The saturation field of the spin-(1, ½) Heisenberg cross-coupled ladder with single-ion anisotropy

Each cell n ∈ ℤ has spins aₙ and bₙ of lengths 1 and ½ (ħ = 1), and

H = H₀ − h Sᶻ_total, with H₀ = Σₙ [aₙ·aₙ₊₁ + bₙ·bₙ₊₁ + 2 (aₙ·bₙ + aₙ·bₙ₊₁ + bₙ·aₙ₊₁) + 0.5 (aᶻₙ)²].

Bracket h_sat, the least h at which the polarized state is a ground state.

Upper bounds are rounded up.

The polarized state has ⟨H₀⟩ = 1 + 1/4 + 3 × 2 × 1/2 + 0.5 × 1 = 4.75 per cell. A magnon (one spin lowered by a step) of momentum k costs an eigenvalue of h + T, where the Hermitian matrix T has

T_aa = −5.5 + 2 cos k, T_bb = −7 + cos k, T_ab = √2 (1 + 2 cos k).

With u = cos k, det(h + T) = h² + 3uh − 12.5h − 6u² − 27.5u + 36.5. This is h² − 9.5h + 3 at k = 0 and h² − 15.5h + 58 at k = π. Over all k, the largest root in h occurs at k = π. Below it a magnon lowers the energy, so h_sat ≥ h₁ = (31 + √33)/4 ≈ 9.18614.

For each spin let ν = s − Sᶻ and β = S⁺/√(2s). Then, summing the quadratic form over sites, H = const + β†(h + T)β + V, with

V = Σₙ [ν(aₙ)ν(aₙ₊₁) + ν(bₙ)ν(bₙ₊₁) + 2 [ν(aₙ)ν(bₙ) + ν(aₙ)ν(bₙ₊₁) + ν(bₙ)ν(aₙ₊₁)] + (h − 4.5) ν(aₙ)(ν(aₙ) − 1)/2].

Every part is nonnegative at h₁, so h_sat = h₁ exactly.

For comparison, H is the sum of the translates of

K = a₁·a₂ + b₁·b₂ + a₁·b₁ + a₂·b₂ + 2 (a₁·b₂ + b₁·a₂) + (1/4) [(aᶻ₁)² + (aᶻ₂)²] − h[(1/2) (aᶻ₁ + aᶻ₂ + bᶻ₁ + bᶻ₂)],

whose polarized state lies below all its states with 1, 2, 3 and 4 magnons beyond h ≈ 9.186141, 8.177, 6.115 and 4.089 respectively (no larger number needs more than the highest of these), so h_sat ≤ 9.18615.

With coupling g on (aᶻₙ)², the cluster a₁…b₃ confirms each h₁ as h_sat to 0.00001:

g | h₁ | reached at
−0.5 | (29 + √41)/4 ≈ 8.8508 | k = π
0.25 | (61 + √137)/8 ≈ 9.0881 | k = π
0.75 | (63 + √129)/8 ≈ 9.2947 | k = π
1 | 8 + √2 ≈ 9.4142 | k = π
1.5 | (33 + √33)/4 ≈ 9.6861 | k = π
2 | 10 | k = π